Bazley's bounds for two particles in a one-dimensional trap, with softened dipolar repulsion

Two particles in ℝ have H = ½(p₁² + p₂² + r₁² + r₂²) + V in oscillator units, with V = 20/(8 + r³) at distance r. E is the lowest level with odd relative parity (as for polarized fermions) and an unexcited centre of mass.

Bounds are rounded outwards (lower ones down, upper ones up). Gaps come from the printed numbers.

Write the state as f(r) times the free r exp(−r²/4). On f, H = 2 + K + V, and means ⟨…⟩ have the weight r² exp(−r²/2). Here Krᵏ = k rᵏ − k(k + 1) rᵏ⁻², so Kr² = −6 + 2r² and Kr⁴ = −20r² + 4r⁴. ⟨Krᵏ⟩ = 0 and ⟨r⟩ = μ = 2√(2/π) ≈ 1.595769 give ⟨r²⟩ = 3, ⟨r³⟩ = 4μ, ⟨r⁴⟩ = 15, ⟨r⁵⟩ = 24μ, ⟨r⁶⟩ = 105, ⟨r⁷⟩ = 192μ, ⟨r⁸⟩ = 945, ⟨r⁹⟩ = 1920μ and ⟨r¹¹⟩ = 23040μ.

K has eigenfunctions f₀ = 1, f₁ = 1 − (1/3)r² and f₂ = 1 − (2/3)r² + (1/15)r⁴, at 0, 2 and 4, and ⟨f₁²⟩ = ⟨1 − (2/3)r² + (1/9)r⁴⟩ = 1 − 2 + 5/3 = 2/3 and ⟨f₂²⟩ = ⟨1 − (4/3)r² + (26/45)r⁴ − (4/45)r⁶ + (1/225)r⁸⟩ = 1 − 4 + 26/3 − 28/3 + 21/5 = 8/15. If P projects on the first n, Schwarz's inequality gives Bazley's V ≥ P(PV⁻¹P)⁻¹P. K plus this smaller operator is an n × n matrix with all other levels untouched, so its levels are lower bounds. V⁻¹ = (8 + r³)/20 needs
⟨f₀|8 + r³|f₀⟩ = ⟨8 + r³⟩ = 8 + 4μ
⟨f₀|8 + r³|f₁⟩ = ⟨8 − (8/3)r² + r³ − (1/3)r⁵⟩ = 8 − 8 + 4μ − 8μ = −4μ
⟨f₁|8 + r³|f₁⟩ = ⟨8 − (16/3)r² + r³ + (8/9)r⁴ − (2/3)r⁵ + (1/9)r⁷⟩ = 16/3 + (28/3)μ
⟨f₀|8 + r³|f₂⟩ = ⟨8 − (16/3)r² + r³ + (8/15)r⁴ − (2/3)r⁵ + (1/15)r⁷⟩ = (4/5)μ
⟨f₁|8 + r³|f₂⟩ = ⟨8 − 8r² + r³ + (104/45)r⁴ − r⁵ − (8/45)r⁶ + (13/45)r⁷ − (1/45)r⁹⟩ = −(36/5)μ
⟨f₂|8 + r³|f₂⟩ = ⟨8 − (32/3)r² + r³ + (208/45)r⁴ − (4/3)r⁵ − (32/45)r⁶ + (26/45)r⁷ + (8/225)r⁸ − (4/45)r⁹ + (1/225)r¹¹⟩ = 64/15 + (44/3)μ.
Normalized, V⁻¹ ≈ [[0.7192, −0.3909, 0.08740], [−0.3909, 1.517, −0.9634], [0.08740, −0.9634, 2.594]], which is inverted before rounding.
n = 1 gives the level 20/(8 + 4μ) ≈ 1.391 < 2, so E − 2 ≥ 1.390.
For n = 2, inverting and adding K gives [[1.617, 0.417], [0.417, 2.767]], with lowest eigenvalue 2.192 − √(0.575² + 0.417²) ≈ 1.482 < 4, so E − 2 ≥ 1.481.
For n = 3, inverting and adding K gives [[1.652, 0.511, 0.134], [0.511, 3.021, 0.362], [0.134, 0.362, 4.515]], with lowest eigenvalue 1.482 < 6, so E − 2 ≥ 1.482.

Rayleigh–Ritz in the same functions gives upper bounds. Here are the bounds on E − 2, with gaps relative to V's shift of this level, about 1.48.
n | lower | upper | gap
1 | 1.390 | 1.658 | 18%
2 | 1.4818 | 1.4836 | 0.12%
4 | 1.48248 | 1.48338 | 0.061%
8 | 1.483215 | 1.483258 | 0.0029%
16 | 1.483255643 | 1.483255740 | 6.6×10⁻⁶%
32 | 1.4832557317 | 1.4832557371 | 3.6×10⁻⁷%
Altogether 3.4832557317 ≤ E ≤ 3.4832557371.